The magnetization curve of a spin-(1, 1, ½) Heisenberg strip with three sites and two triangles per cell

Each cell n ∈ ℤ has spins aₙ, bₙ and cₙ of lengths 1, 1 and ½ (ħ = 1), and

H = H₀ − h Sᶻ_total, with H₀ = Σₙ [aₙ·bₙ + aₙ·cₙ + aₙ·aₙ₊₁ + bₙ·cₙ + cₙ·aₙ₊₁].

Bound M, the ground state's Sᶻ per cell, for h ≥ 0.

Bounds on energies, M and h are rounded outwards (lower ones down, upper ones up). Widths come from the printed bounds.

Let e(h) be the ground-state energy per cell. At h = 4, the translates of

K = a₁·b₁ + a₁·c₁ + a₁·a₂ + b₁·c₁ + c₁·a₂ − 2.5 aᶻ₁ − 1.5 aᶻ₂ − 4 bᶻ₁ − 4 cᶻ₁

add up to H. The lowest sectors of K begin at −6.273 for total Sᶻ = ½ (13 states), −7.740 for 3/2 (9), −7.650 for 5/2 (4) and −6.5 for 7/2 (1). So e(4) ≥ −7.740.

Below, L ≤ e comes in the same way from clusters of up to seven spins, with the best added operator that cancels between translates. These are separate certificates, which are not printed, and L(4) = −7.53 improves on the bound from K. A matrix-product state with ⟨H₀⟩ ≤ ε and magnetization m (both rounded safely) gives e ≤ U = ε − hm, rounded up. Reversing all spins shows that M ≥ 0 for h > 0. A ground state at h is a trial state at h′, so (h′ − h)M ≤ U(h) − L(h′), and the best h′ on each side gives the last column. A cluster certificate proves M = 2.5 for h > 6.220.

h | ε | m | U | L | proved M
0 | −3.4124 | 0 | −3.4124 | −3.546 | within ±0.32
0.5 | −3.3561 | 0.1935 | −3.4528 | −3.572 | 0 to 0.55
1 | −3.1386 | 0.4821 | −3.6207 | −3.723 | 0.09 to 0.84
1.5 | −2.7418 | 0.7979 | −3.9386 | −4.04 | 0.43 to 1.17
2 | −2.1955 | 1.1117 | −4.4189 | −4.522 | 0.75 to 1.45
2.5 | −1.663 | 1.3497 | −5.0372 | −5.149 | 1.03 to 1.63
3 | −1.2319 | 1.5084 | −5.7571 | −5.868 | 1.23 to 1.78
3.5 | −0.768 | 1.6515 | −6.5482 | −6.661 | 1.39 to 1.89
4 | −0.2657 | 1.7854 | −7.4073 | −7.53 | 1.53 to 2.01
4.5 | 0.3171 | 1.9225 | −8.3341 | −8.438 | 1.67 to 2.16
5 | 0.9733 | 2.0607 | −9.3302 | −9.415 | 1.80 to 2.25
5.5 | 1.6572 | 2.191 | −10.3933 | −10.494 | 1.95 to 2.36
6 | 2.4955 | 2.3365 | −11.5235 | −11.575 | 2.10 to 2.46
6.5 | 3.5 | 2.5 | −12.75 | −12.75 | 2.5

The trial magnetization rises at every step of this grid until it saturates.

At h = 3, the rows 2 and 4 give (−4.522 + 5.7571)/1 ≤ M ≤ (−5.7571 + 7.53)/1. That interval depends on the cluster (a run of sites in the order a₁, b₁, c₁, a₂, …) as follows. The row a₁…a₂ beats the −7.740 of K on the same cluster, because K has only simple weights and no other added operator.

best of up to three clusters of each length, by the sum of both L | L(2) | L(4) | M(3) | width, as a part of saturation | time
a₁…a₂ | −4.883 | −7.734 | 0.87 to 1.98 | 44% | 0.09 s
a₁…b₂ | −4.787 | −7.729 | 0.97 to 1.98 | 40% | 0.2 s
a₁…c₂ | −4.786 | −7.728 | 0.97 to 1.98 | 40% | 0.4 s
first table (up to 7 spins) | −4.522 | −7.53 | 1.23 to 1.78 | 22% | 4 s

The rounded table can't prove an exactly flat plateau, but it limits how wide one can be. A state of magnetization M has ⟨H₀⟩ ≥ L + hM for every row of the first table. To be a ground state it must lie at or below every trial energy, which is possible only between the fields listed here for chosen values of M.

M | ⟨H₀⟩ ≥ | lowest h | highest h
1/2 | −3.223 | (−3.223 + 3.3561)/(0.5 − 0.1935) ≥ 0.43 | (−2.7418 + 3.223)/(0.7979 − 0.5) ≤ 1.62
3/2 | −1.368 | (−1.368 + 2.1955)/(1.5 − 1.1117) ≥ 2.13 | (−0.2657 + 1.368)/(1.7854 − 1.5) ≤ 3.87